Three different atoms in a one-dimensional trap

Atoms A, B and C of masses 1, 1 and 1 move on a continuous line, each in a harmonic trap with ħ = ω = 1. Pairs repel by gδ(x − x′), with g(AB) = 2, g(AC) = 10 and g(BC) = 3. E is the lowest level of odd parity of the internal motion, without the centre of mass's ½.

Bounds are rounded outwards (lower ones down, upper ones up); a tiny safety margin can shift even round values. Gaps come from the printed numbers.

In mass-scaled coordinates this is a plane oscillator, where a pair of reduced mass μ makes a δ line of strength γ = g√μ: 2√(1/2) = 1.4142 for AB, 10√(1/2) = 7.0711 for AC and 3√(1/2) = 2.1213 for BC. Each ordering fills a wedge of angle φ, with cos²φ = (1/2) × (1/2)/1² = 1/4 (60.00°) for BAC, cos²φ = (1/2) × (1/2)/1² = 1/4 (60.00°) for ABC and cos²φ = (1/2) × (1/2)/1² = 1/4 (60.00°) for ACB. Free levels are 2, 2, 4, 4, 4, 4, 6, 6, …, and hard cores on all three pairs give 1 + 180°/60.00° in BAC, so 2 ≤ E ≤ 4.

In the free states with (1, 0) and (0, 1) quanta along and across AB, √π V = 1.4142 × [[1, 0], [0, 0]] + 7.0711 × [[1/4, 0.4330], [0.4330, 3/4]] + 2.1213 × [[1/4, −0.4330], [−0.4330, 3/4]] ≈ [[3.712, 2.143], [2.143, 6.894]], with eigenvalues 2.634 and 7.972, so first order estimates 2 + 2.634/√π = 3.486.

Weinstein weakens each line by letting it act on only n Hermite modes. With G their free resolvent, each negative eigenvalue of 1/γ + G(ε) is a level lifted above ε. Take ε = 2.9 and the mode x exp(−x²/2), which leaves 1.4 for the motion across. On one line G = Γ(−0.45)/2Γ(0.05) = −0.09223. Between lines whose directions differ by θ, √π G = Σⱼ C(2j, j) 4⁻ʲ cos²ʲ⁻¹θ (cos²θ − 2j sin²θ)/(2j + 2 − ε):
AB and AC, θ = 60.00°: √(1/4) × [−1/0.9 − (5/8)/1.1 − (33/128)/3.1 − (85/1024)/5.1 − 0.0246/7.1 + …], so the whole series gives G = −0.50303
AB and BC, θ = 60.00°: √(1/4) × [−1/0.9 − (5/8)/1.1 − (33/128)/3.1 − (85/1024)/5.1 − 0.0246/7.1 + …], so G = −0.50303
AC and BC, θ = 180° − 60.00°: −√(1/4) × [−1/0.9 − (5/8)/1.1 − (33/128)/3.1 − (85/1024)/5.1 − 0.0246/7.1 + …], so G = 0.50303.
On AB, AC and BC, 1/γ + G = [[0.70711 − 0.09223, −0.50303, −0.50303], [−0.50303, 0.14142 − 0.09223, 0.50303], [−0.50303, 0.50303, 0.47140 − 0.09223]], with eigenvalues −0.340, −0.0044 and 1.39. Of two free levels under 2.9, none can stay, so E ≥ 2.9. At 2.95, [[0.662, −0.495, −0.495], [−0.495, 0.096, 0.495], [−0.495, 0.495, 0.426]] lifts one of two, too few.

Rayleigh–Ritz with polynomials in each wedge's polar coordinates gives upper bounds. Gaps are relative to the shift from 2, about 0.925.
n | trial functions | lower | upper | gap | time
1 | 6 | 2.90 | 3.12 | 24% | 0.12 s
2 | 18 | 2.9232 | 2.9269 | 0.40% | 0.13 s
4 | 60 | 2.92494 | 2.92520 | 0.028% | 0.15 s
8 | 126 | 2.925153 | 2.925189 | 0.0039% | 0.24 s
16 | 270 | 2.9251829 | 2.9251887 | 0.00063% | 0.53 s
32 | 432 | 2.92518767 | 2.92518864 | 0.00010% | 1.1 s
So 2.92518767 ≤ E ≤ 2.92518864. Eight modes give 2.327 without AB (whose trial ⟨V⟩ is 0.335), 2.250 without AC (whose trial ⟨V⟩ is 0.005) and 2.283 without BC (whose trial ⟨V⟩ is 0.212).

The same methods enclose the other low levels of this symmetry.
level | free | bounds (lower at n = 8) | all cores hard
second | 2 | [3.380574, 3.380651] | 1 + 180°/60.00° ≈ 4.000 in ABC
third | 4 | [4.000000, 4.000001] | 1 + 180°/60.00° ≈ 4.000 in ACB
fourth | 4 | [4.83134, 4.83147] | 3 + 180°/60.00° ≈ 6.000 in BAC
fifth | 4 | [5.29483, 5.29514] | 3 + 180°/60.00° ≈ 6.000 in ABC
sixth | 4 | [5.581927, 5.581940] | 3 + 180°/60.00° ≈ 6.000 in ACB

Scaling all couplings:
g(AB), g(AC), g(BC) | lower at n = 16 | upper
0.2, 1, 0.3 | 2.1407035 | 2.1407036
1, 5, 1.5 | 2.5752726 | 2.5752744
4, 20, 6 | 3.303850 | 3.303862
20, 100, 30 | 3.832164 | 3.832177